Heat-bath dynamics of a binary source with two bits of memory

A doubly infinite stationary sequence of bits continues with a 1 after 00, 01, 10 and 11 with probabilities 1/3, 2/3, 3/4 and 1/4. At rate 1 each site is redrawn given all the others. Bound the generator's gap Δ in equilibrium.

All bounds are rounded outwards (lower ones down, upper ones up), and net rates are rounded down. The percentage width comes from the printed bounds.

Minus the generator is H = Σhᵢ, with projectors hᵢ = 1 − (conditional average over site i). In each context, with a dot for that site, the odds of 0:1 are
32:3 in 00·00
16:9 in 00·01 10·00
4:9 in 00·10 01·00 10·11 11·01
8:3 in 00·11 11·00
2:27 in 01·01 10·10
2:3 in 01·10
4:1 in 01·11 11·10
8:27 in 10·01
24:1 in 11·11

Path coupling gives Δ ≥ κ if a one-site difference between two copies always heals faster, by κ, than it spreads. It spreads to a neighbour at the difference of that neighbour's two flip rates. The worst contexts, one for each net rate:
context | healing rate | spreading rates at offsets −2,−1,1,2 | net
0101·0101 | 1 | 2/5, 414/725, 106/145, 72/175 | −1.12
0011·1101 | 1 | 60/143, 106/145, 106/145, 90/377 | −1.13
0001·0101 | 1 | 60/143, 276/455, 106/145, 72/175 | −1.17
0011·1110 | 1 | 60/143, 106/145, 212/325, 2/5 | −1.21
0011·1100 | 1 | 60/143, 106/145, 106/145, 60/143 | −1.31
So it fails.

On 2 free sites (in parentheses) between fixed ones, the slowest blocks of H are
00(00,01,10,11)00: [[78,−39,−39,0], [−416,731,0,−315], [−416,0,731,−315], [0,−140,−140,280]]/455, eigenvalues 0, 179/455, 731/455, 2
00(00,01,10,11)01 (and 1 more with this spectrum): [[78/175,−9/25,−3/35,0], [−16/25,433/325,0,−9/13], [−32/35,0,1873/1015,−27/29], [0,−4/13,−2/29,142/377]], eigenvalues 0, 0.411, 1.59, 2
01(00,01,10,11)10: [[270,−135,−135,0], [−10,39,0,−29], [−10,0,39,−29], [0,−116,−116,232]]/145, eigenvalues 0, 39/145, 251/145, 2
01(00,01,10,11)11 (and 1 more with this spectrum): [[15300,−6525,−8775,0], [−2900,4785,0,−1885], [−650,0,1027,−377], [0,−7540,−9048,16588]]/9425, characteristic polynomial x(x − 2)(47125x² − 94250x + 24653), eigenvalues 0, 0.309, 1.69, 2
11(00,01,10,11)11: [[450,−225,−225,0], [−100,113,0,−13], [−100,0,113,−13], [0,−312,−312,624]]/325, eigenvalues 0, 113/325, 537/325, 2

On 3 free sites, the slowest blocks of H are
00(000,001,010,011,100,101,110,111)00: eigenvalues 0, 0.375, 0.718, 1.32, 1.96, …
00(000,001,010,011,100,101,110,111)11 (and 1 more with this spectrum): eigenvalues 0, 0.388, 0.784, 1.35, 1.68, …
01(000,001,010,011,100,101,110,111)01 (and 1 more with this spectrum): eigenvalues 0, 0.301, 0.818, 1.38, 1.71, …
01(000,001,010,011,100,101,110,111)10: [[981/455,−9/13,−27/35,0,−9/13,0,0,0], [−4/13,56/29,0,−9/13,0,−27/29,0,0], [−8/35,0,10/7,−3/5,0,0,−3/5,0], [0,−4/13,−2/5,59/65,0,0,0,−1/5], [−4/13,0,0,0,56/29,−27/29,−9/13,0], [0,−2/29,0,0,−2/29,129/725,0,−1/25], [0,0,−2/5,0,−4/13,0,59/65,−1/5], [0,0,0,−4/5,0,−24/25,−4/5,64/25]], eigenvalues 0, 0.273, 0.730, 1.51, 1.71, …
01(000,001,010,011,100,101,110,111)11 (and 1 more with this spectrum): eigenvalues 0, 0.342, 0.875, 1.36, 1.54, …
10(000,001,010,011,100,101,110,111)11 (and 1 more with this spectrum): eigenvalues 0, 0.317, 0.705, 1.51, 1.85, …

A short certificate, checked exactly, is M = 0.5{h₁,h₂} + 0.5{h₂,h₃} + {h₁,h₃} + ΣᵢΣ_P aᵢ(P) Pᵢ ≥ 0, where h = ΣP, with one projector P for each context:
context | a₁, a₂, a₃ | 1 − Σa
00·00 | 0.27, 0.4, 0.27 | 0.06
00·01 | 0.15, 0.45, 0.34 | 0.06
00·10 | 0.3, 0.53, 0.11 | 0.06
00·11 | 0.4, −0.09, 0.63 | 0.06
01·00 | 0.1, 0.53, 0.31 | 0.06
01·01 | 0.27, 0.51, 0.16 | 0.06
01·10 | 0.6, −0.23, 0.57 | 0.06
01·11 | 0.5, 0.48, −0.04 | 0.06
10·00 | 0.31, 0.45, 0.18 | 0.06
10·01 | 0.45, 0.05, 0.44 | 0.06
10·10 | 0.16, 0.5, 0.28 | 0.06
10·11 | 0, 0.55, 0.39 | 0.06
11·00 | 0.7, −0.09, 0.33 | 0.06
11·01 | 0.4, 0.54, 0 | 0.06
11·10 | −0.04, 0.48, 0.5 | 0.06
11·11 | 0.19, 0.55, 0.2 | 0.06
The anticommutators have total weight 1 at each distance up to 2, as in H², and farther terms commute and have products ≥ 0. So the translates of M add up to at most H² − 0.06H, and Δ ≥ 0.06.

The transfer matrix on 00, 01, 10, 11 is [[8,4,0,0], [0,0,4,8], [3,9,0,0], [0,0,9,3]]/12. From (x − 1)(144x³ + 12x² − 25) = 0 its top eigenvalue is 1, with left vector (27, 36, 36, 32) and right (1, 1, 1, 1). So P(000) = 18/131, P(001) = 9/131, P(010) = 12/131, P(011) = 24/131, P(100) = 9/131, P(101) = 27/131, P(110) = 24/131, P(111) = 8/131.

Upper bounds. A test function Σₓe^(ikx)uₓ gives Δ ≤ f/S, its Dirichlet form over its variance, per site. Below, [w] is 1 where the string w occurs and 0 elsewhere. For u = [11] at k = 2π/3, f sums probability × rate × |change|² over one direction of each move that contributes: 00(1→0)10 9/262 × 4/13 × 1; 00(1→0)11 3/262 × 8/11 × 1; 10(1→0)10 27/262 × 2/29 × 1; 10(1→0)11 9/262 × 4/13 × 1; 01(1→0)00 9/262 × 4/13 × 1; 01(1→0)01 27/262 × 2/29 × 1; 01(1→0)10 9/262 × 2/5 × 1; 01(1→0)11 3/262 × 4/5 × 1; 11(1→0)00 3/262 × 8/11 × 1; 11(1→0)01 9/262 × 4/13 × 1; 11(1→0)10 3/262 × 4/5 × 1; 11(1→0)11 1/262 × 24/25 × 1. S is the Fourier sum of the covariances at all distances, and both come from unrounded values. The best few distinct bounds from each length of string, with k the best multiple of π/2 or π/3 for each u:
u | mean | covariance at distance 0, 1, … | k | S | f | Δ ≤
[0] | 63/131 | 0.250, −432/17161, −39/17161 | 2π/3 | 0.39231 | 0.14787 | 0.377
[00] | 27/131 | 0.164, 0.0949, 843/17161 | 0 | 0.56016 | 0.22913 | 0.410
[11] | 32/131 | 0.185, 24/17161, −762/17161 | 2π/3 | 0.32899 | 0.10887 | 0.331
[000] | 18/131 | 0.119, 0.0727, 724/17161 | 0 | 0.4402 | 0.1846 | 0.420
[101] | 27/131 | 0.164, −729/17161, 621/68644 | 2π/3 | 0.291 | 0.105 | 0.361
[0110] | 18/131 | 0.119, −324/17161, −324/17161, 0.0326 | 2π/3 | 0.255 | 0.0871 | 0.342
Optimizing u on 3, 4, 5, 7, 9 sites (4, 8, 16, 64, 256 parameters, 0.4 s) gives Δ ≤ 0.249, 0.241, 0.239, 0.238, 0.237 at k = 11π/16.

Lower bounds. Let εₘ be the least nonzero level of m consecutive terms with the worst fixed boundary. Terms more than 2 apart commute, so their products are ≥ 0, and ‖h‖ ≤ 1. Squaring the block and adding its translates, as Knabe did, then gives Δ ≥ (mεₘ − 2²)/(m − 2), which no length below makes positive. More flexibly, a semidefinite program makes Σᵢⱼhᵢhⱼ/(m − |i − j|) − γΣhᵢ/m + Y⊗1 − 1⊗Y ≥ 0 on the block, where Y acts on the excited states of m − 1 terms, within each class of strings that they connect. Over all translates Y cancels and only distant products are missing, so H² ≥ γH and Δ ≥ γ.
m | largest matrix | εₘ ≥ | that boundary | unknowns in Y | γ | seconds
3 | 8 | 0.2733 | 01…10 | 96 | 0.164 | 0.07
4 | 16 | 0.2767 | 01…01 | 448 | 0.194 | 0.1
5 | 32 | 0.2395 | 01…10 | 1920 | 0.213 | 2
6 | 64 | 0.2334 | 01…10 | 7936 | 0.225 | 58
7 | 128 | 0.2406 | 01…01 | – | not run | 0.09
8 | 256 | 0.2331 | 01…11 | – | not run | 0.4

What mattered at m = 5. Each version of that inequality is limited by a worst block state (uncertified), whose products at distance 0, 1, … add up to about the best γ, in units of its energy. With Y = 0 it has 20, 24, 12, 24, 20% of its energy on successive terms, whereas Y forces equal shares.
version | % of its energy in the leading contexts | products by distance | γ
Y = 0 | 01·11: 21, 11·10: 21, 01·01: 14, 10·10: 14, the rest: 30 | 1.0000, −0.7719, −0.2357, 0.0098, 0.0016 | 0.00371
no products beyond distance 2 | 01·01: 18, 10·10: 18, 11·11: 13, 10·11: 9, the rest: 42 | 1.000, −0.663, −0.162 | 0.175
full | 01·01: 15, 10·10: 15, 10·11: 10, 11·01: 10, the rest: 50 | 1.000, −0.598, −0.211, 0.017, 0.006 | 0.213

So 0.225 ≤ Δ ≤ 0.237, a width of 5.1% of the upper bound.